Temple and Schur bounds for Fe₃Mo as a sulfide-bridged chain

Site 1 is Mo³⁺ (s = 3/2); sites 2, 4 are Fe³⁺ (s = 5/2); site 3 is Fe²⁺ (s = 2). H = Σ J Sᵢ·Sⱼ over 3 bonds (model values, cm⁻¹):
J = 250 on 1–2
J = 170 on 3–4
J = 150 on 2–3
Bound E(S), the lowest energy of total spin S, and find the ground state's spin.

Bounds are rounded outwards (lower ones down, upper ones up), and the squared elements w and the terms of Schur's sum are rounded up. Errors and differences come from the printed numbers.

With S(…) summing spins, H is H₀ = 250 S₁·S₂ + 150 S(1,2,4)·S₃ plus V = −150 S₁·S₃ + 20 S₃·S₄. If S(1,2) and S(1,2,4) have spins a and b, H₀ has Kambe's levels ε = 125 a(a+1) − 75 b(b+1) + 75 S(S+1) − 2012.5. Piece by piece,
  −150 S₁·S₃ ≥ −150×(3/2)×2 = −450
  20 S₃·S₄ ≥ −20×2×(5/2 + 1) = −140
So V ≥ −450 − 140 = −590.

By Weyl, a sector's nth level is at least its nth ε − 590; ρ is this bound for n = 2. Its first Kambe state has ⟨H⟩ = η ≥ E, where each bond of V adds J × projection factors × the dot product of the groups it joins. V's squared elements w to other states follow from 6j symbols, and only nonzero ones are listed. Temple gives E ≥ η − Σw/(ρ − η) if η < ρ. The Schur complement gives E ≥ L if L < ρ and Σ w/(ε − 590 − L) ≤ η − L.

S = 3/2, 14 multiplets: (a, b) = (1, 7/2) at ε = −2662.5, (2, 7/2) at −2162.5, (1, 5/2) at −2137.5, (1, 3/2) at −1762.5, …
  η = −2662.5 − 150×(−3/14)×(−9) + 20×(5/7)×(−9) = −43125/14, between −3080.36 and −3080.35, and ρ = −2752.5.
  To (2, 7/2) at −2162.5: w = 150²×81/28 < 65090
  To (1, 5/2) at −2137.5: w = (−3×150 + 4×20)²×5/98 < 6985
  To (2, 5/2) at −1637.5: w = 150²×3/28 < 2411
  Temple: E ≥ −3080.36 − 74486/327.85 ≥ −3307.6, worse than Weyl's −3252.5.
  Schur: L = −3232.3 works, as 65090/479.8 + 6985/504.8 + 2411/1004.8 ≤ 135.67 + 13.84 + 2.4 = 151.91 ≤ 151.94.

S = 1/2, 8 multiplets: (a, b) = (1, 5/2) at ε = −2362.5, (1, 3/2) at −1987.5, (2, 5/2) at −1862.5, (2, 3/2) at −1487.5, …
  η = −2362.5 − 150×(−3/35)×(−7) + 20×(31/35)×(−7) = −2576.5, and ρ = −2577.5.
  To (1, 3/2) at −1987.5: w = (−3×150 + 4×20)²×7/200 = 4791.5
  To (2, 5/2) at −1862.5: w = 150²×672/125 = 120960
  To (2, 3/2) at −1487.5: w = 150²×189/1000 = 4252.5
  Temple fails, as η ≥ ρ.
  Schur: L = −2880.4 works, as 4791.5/302.9 + 120960/427.9 + 4252.5/802.9 ≤ 15.82 + 282.69 + 5.3 = 303.81 ≤ 303.9.

S = 5/2, 17 multiplets: (a, b) = (2, 9/2) at ε = −2462.5, (1, 7/2) at −2287.5, (2, 7/2) at −1787.5, (1, 5/2) at −1762.5, …
  η = −2462.5 − 150×(1/27)×(−11) + 20×(5/9)×(−11) = −45425/18, between −2523.62 and −2523.61, and ρ = −2877.5.
  To (1, 7/2) at −2287.5: w = 150²×35/16 < 49219
  To (2, 7/2) at −1787.5: w = (−150 − 12×20)²×125/11664 < 1631
  To (3, 9/2) at −1712.5: w = 150²×7040/5103 < 31041
  To (3, 7/2) at −1037.5: w = 150²×160/5103 < 705.5
  Temple fails, as η ≥ ρ.
  Schur: L = −2994.1 works, as 49219/116.6 + 1631/616.6 + 31041/691.6 + 705.5/1366.6 ≤ 422.12 + 2.65 + 44.89 + 0.52 = 470.18 ≤ 470.48.

S = 7/2, 17 multiplets: (a, b) = (3, 11/2) at ε = −2012.5, (2, 9/2) at −1937.5, (1, 7/2) at −1762.5, (2, 7/2) at −1262.5, …
  η = −2012.5 − 150×(7/44)×(−13) + 20×(5/11)×(−13) = −20025/11, between −1820.46 and −1820.45, and ρ = −2527.5.
  To (2, 9/2) at −1937.5: w = 150²×128/55 < 52364
  To (3, 9/2) at −1187.5: w = (−7×150 − 24×20)²×7/1936 < 8464
  To (4, 11/2) at −1012.5: w = 150²×975/1936 < 11332
  To (4, 9/2) at −187.5: w = 150²×15/1936 < 174.4
  Temple fails, as η ≥ ρ.
  Schur: L = −2596.9 works, as 52364/69.4 + 8464/819.4 + 11332/994.4 + 174.4/1819.4 ≤ 754.53 + 10.33 + 11.4 + 0.1 = 776.36 ≤ 776.44.

Diagonalization certifies −3155.699 ≤ E(3/2) ≤ −3155.698. Errors from that upper end, relative to η − E ≈ −3080.35 + 3155.698 = 75.348, with Schur and Ritz keeping the lowest Kambe states exactly:
  Weyl: ≥ −3252.5 (128%)
  Temple: ≥ −3307.6 (202%)
  1 state: ≥ −3232.3 (102%), ≤ −3080.35 (100%)
  2 states: ≥ −3158.8 (4.1%), ≤ −3150.4 (7.0%)
  3 states: ≥ −3158.6 (3.9%), ≤ −3152.2 (4.6%)
  5 states: ≥ −3157.1 (1.9%), ≤ −3153.8 (2.5%)
  9 states: ≥ −3155.703 (<0.01%), ≤ −3155.689 (0.012%)
Second-order perturbation theory, −3080.35 − 65090/500 − 6985/525 − 2411/1025 ≈ −3226.2, is too low by 94% of η − E.

For other spins Weyl gives E(9/2) ≥ −1927.5 from (3, 11/2), E(11/2) ≥ −1102.5 from (3, 11/2), E(13/2) ≥ −127.5 from (3, 11/2), and no less for the rest. So S = 3/2 is lowest, by between −2994.1 + 3155.698 = 161.598 and −2576.5 + 3155.699 = 579.199 cm⁻¹.